Quantum free energy of scalar vibrations on a three-dimensional net with coordination 2, 4 and 6 at T = 1/4

The infinite net has sites A, B, C and D in each cell (r₁,r₂,r₃). The bonds are A–A(0,0,1), A–B, A–D(−1,0,0), B–B(0,0,1), B–C, C–C(0,1,0), C–C(0,0,1), C–D and their translates, where a bare letter means cell 0. Each site has one displacement u, with mass 1. Bonds have energy ½κ(u − u′)², with κ = 1 on every bond. With ħ and Boltzmann's constant 1, bound W, the excess of the quantum over the classical free energy per mode.

Bounds are rounded outwards (lower ones down, upper ones up), and the gaps between them come from the printed numbers. The factor by which the site weights grow is rounded up to a multiple of 1/2.

W is the mean of g = T ln(sinh y/y), y = 2√x, over the eigenvalues x = ω² of D, the matrix of force constants. As a sum of T ln(1 + x/ν²) over Matsubara frequencies ν, g(x) has derivatives of alternating sign. The absolute entries of D map the site weights (1, 2, 7, 1) to (9, 20, 73, 10), at most 21/2 times as much, so x ≤ 21/2.

Summing the squares in a row of Dᵏ gives the diagonal of D²ᵏ.
At A, D²: 4² + 4×1² = 20; D⁴: 20² + 3×8² + 6² + 2×2² + 6×1² = 642; D⁶: 110² + 57² + 2×56² + 33² + 2×24² + 14² + 3×12² + 2×10² + 4×3² + 2×2² + 10×1² = 24744.
At B, D²: 4² + 4×1² = 20; D⁴: 20² + 10² + 3×8² + 4×2² + 6×1² = 714; D⁶: 114² + 87² + 3×57² + 2×30² + 2×24² + 2×16² + 3×12² + 10² + 8×3² + 4×2² + 10×1² = 34406.
At C, D²: 6² + 6×1² = 42; D⁴: 42² + 4×12² + 10² + 8² + 6×2² + 12×1² = 2540; D⁶: 318² + 2×122² + 2×121² + 87² + 59² + 4×36² + 2×30² + 4×18² + 2×16² + 5×14² + 12² + 16×3² + 6×2² + 16×1² = 181324.
At D, D²: 2² + 2×1² = 6; D⁴: 8² + 2×6² + 8×1² = 144; D⁶: 59² + 33² + 26² + 4×14² + 12² + 3×10² + 10×2² + 12×1² = 6526; D⁸: 448² + 188² + 2×152² + 2×150² + 144² + 112² + 3×78² + 4×40² + 2×34² + 4×28² + 4×20² + 2×18² + 4×16² + 2×14² + 20×3² + 6×2² + 18×1² = 394522.

For k = 0, 1, …, the moments mₖ = ⟨xᵏ⟩ begin 1, 4, 22, 142, 1010, 7694, 61750, 516233. The means of (21/2 − x)xᵏ begin 13/2, 20, 89, 481, 2911, 19037.

A Gauss, Radau or Lobatto rule replaces the spectrum by a few weighted nodes with the same moments up to order K, fixing none, one or both ends of x's range as nodes. The others are the roots of a polynomial that is orthogonal under the weight which vanishes at those ends. The rule integrates a Hermite interpolant of g, whose remainder has one sign, so rules with a node at 0 give lower bounds and the others upper bounds.
K = 1: Lobatto gives (13/21) g(0) + (8/21) g(21/2), so W ≥ 0.373.
   Gauss gives g(4), so W ≤ 0.481.
K = 2: Radau gives (3/11) g(0) + (8/11) g(11/2), so W ≥ 0.445.
   Radau gives (169/193) g(40/13) + (24/193) g(21/2) ≈ 0.3413 + 0.1218, so W ≤ 0.464.
K = 3: Lobatto gives (17/89) g(0) + 0.742873 g(89/20) + (8/121) g(21/2) ≈ 0 + 0.38742 + 0.06477, so W ≥ 0.4521.
   Gauss, from the roots of x² − 9x + 14, gives (3/5) g(2) + (2/5) g(7) ≈ 0.16381 + 0.29322, so W ≤ 0.4571.
K = 4: Radau, from the roots of 21x² − 229x + 514, gives (30/257) g(0) + 0.61964 g(3.1606) + 0.263625 g(7.74416) ≈ 0 + 0.24679 + 0.20799, so W ≥ 0.4547.
   Radau, from the roots of 357x² − 2693x + 3398, gives 0.4822 g(1.602) + 0.4846 g(5.941) + 0.03315 g(21/2) ≈ 0.1089 + 0.3147 + 0.0325, so W ≤ 0.4561.
K = 5: Lobatto, from the roots of 1699x² − 15411x + 27718, gives 0.07957 g(0) + 0.524653 g(2.47260) + 0.372355 g(6.59803) + 0.0234224 g(21/2) ≈ 0 + 0.171052 + 0.261357 + 0.022947, so W ≥ 0.45535.
   Gauss, from the roots of 15x³ − 222x² + 893x − 818, gives 0.38215 g(1.2983) + 0.4855 g(4.861) + 0.13237 g(8.6402) ≈ 0.07180 + 0.27097 + 0.11299, so W ≤ 0.45576.
K = 6: Radau, from the roots of 818x³ − 13491x² + 63797x − 78498, gives 0.05040 g(0) + 0.43539 g(1.9177) + 0.42336169 g(5.5364059) + 0.0908497 g(9.03857) ≈ 0 + 0.114706 + 0.260776 + 0.080079, so W ≥ 0.45556.
   Radau, from the roots of 11579x³ − 147831x² + 511778x − 407400, gives 0.323640 g(1.13519) + 0.441271 g(4.13331) + 0.219815 g(7.49866) + 0.015274 g(21/2) ≈ 0.053968 + 0.217324 + 0.169426 + 0.014964, so W ≤ 0.45569.

Gaps are relative to the last row's midpoint, W ≈ 0.456, and some odd K are skipped.
K | W ≥ | W ≤ | gap/W
6 | 0.45556 | 0.45569 | 0.029%
7 | 0.455612 | 0.455652 | 0.0088%
8 | 0.455630 | 0.455644 | 0.0031%
10 | 0.4556364 | 0.4556380 | 0.00035%
12 | 0.45563723 | 0.45563743 | 4.4×10⁻⁵%
These rules and 16 exact moments took 0.1 s. The Wigner–Kirkwood series begins 2/3 − 22/45 + 2272/2835 − 1616/945 ≈ −0.7309, with growing terms from the second on. At K = 8, knowing only x ≤ 21 gives W ≤ 0.455648, and having no ceiling W ≤ 0.455652, which multiply the gap by 1.3 and 1.6.

Doubling the mass of every B changes the moments to 1, 7/2, 145/8, 229/2, 25843/32, …, and K = 12 then gives 0.40639705 ≤ W′ ≤ 0.40639726. The reduced isotopic partition-function ratio r per B has ln r = 4(W − W′)/T, so 0.7878395 ≤ ln r ≤ 0.7878461, where Bigeleisen and Mayer's first-order formula gives 1.33.